A Landau-level droplet of four spin-polarized fermions at L = 21 with Gaussian repulsion: bounds from smaller clusters

Four spin-polarized fermions in the plane are restricted to one Landau level, with orbitals of angular momentum 0, 1, 2, … and total angular momentum L = 21, which leaves 54 states. A pair of relative angular momentum m (odd) has the energy V_m = (9/10)^m, as for a Gaussian potential in the lowest level. Bound the least interaction energy E.

Bounds are rounded outwards (lower ones down, upper ones up), the certificate's constant down, and the first term of each S(x) up. Gaps come from the printed numbers.

The energy is Σ V_m n_m, where n_m ≥ 0 is the mean number of pairs with that m, so conditions on the n_m bound it from below. The m of the 6 pairs sum to 4/2 times the part of L that isn't in the centre of mass, so Σ m n_m ≤ 4·21/2 = 42, a mean m ≤ 7. The optimum, on the convex hull of V_m, is n₇ = 6, with V₇ ≈ 0.4783, so E ≥ 6·0.4783 → 2.86.

The guiding-centre structure factor at wave number √x is a mean square. Averaged over directions, that says S(x) = 2 exp(x/2) + Σ n_m L_m(x) ≥ 0, with Laguerre's L_m. With the first term rounded up, that optimum has S(0.5) ≈ 2.57 + 6·(−0.518) ≈ −0.5. Imposing it at 19 points up to x = 5 gives 2.93, at n₁ ≈ 0.445, n₇ ≈ 4.22 and n₉ ≈ 1.33 (rounded afterwards). The rounded certificate is V_m ≥ 0.8827 − 0.049 m + 0.12 L_m(0.5) for m = 1, 3, …, 21, so E ≥ 6·0.8827 − 0.049·42 − 0.12·2.57 ≥ 2.92. The unrounded certificate, which isn't printed, proves the stronger 2.93.

Clusters give another bound. Let e_k(M) be the least energy of k particles with angular momentum M. Any k of the four have the same energy per pair as the whole, and a mean internal M ≤ 21(k − 1)/3, so the lower convex hull of e_k over all M ≤ 21 bounds that energy. Only M near the mean are listed, but the hull also takes in the others, bounded by diagonalization or by the hull for k − 1.
k = 3, mean M ≤ 14: for M = 9 to 19, e₃ ≥ 1.8906, 1.8762, 1.7532, 1.6209, 1.6209, 1.5152, 1.3897, 1.3897, 1.3093, 1.1914, 1.1914. The hull rests on M = 12 and 15, so E ≥ (6/3)·[(1/3)·1.6209 + (2/3)·1.3897] ≥ 2.93.

From above, the best single configuration, in the orbitals 0, 6, 7, 8, has n₁, n₃, …, n₁₅ ≈ 0.52, 1.85, 1.25, 0.42, 0.39, 0.47, 0.71, 0.39 and, from all its unrounded n_m, E ≤ 3.32. Diagonalization gives 0.43, 1.25, 0.60, 1.07, 1.36, 0.92, 0.33, 0.04 and E ≤ 3.07.
bound | largest matrix | E ≥ | gap/3.07 | time
pairs | 1 | 2.86 | 6.8% | –
pairs and S(x) | 1 | 2.93 | 4.6% | 2 ms
k = 3 | 30 | 2.93 | 4.6% | 10 ms

For L = 18 to 23, the best of these methods, rerun at each L, put E in [3.24, 3.33], [3.13, 3.30], [3.03, 3.18], [2.93, 3.07], [2.83, 2.94], [2.74, 2.93].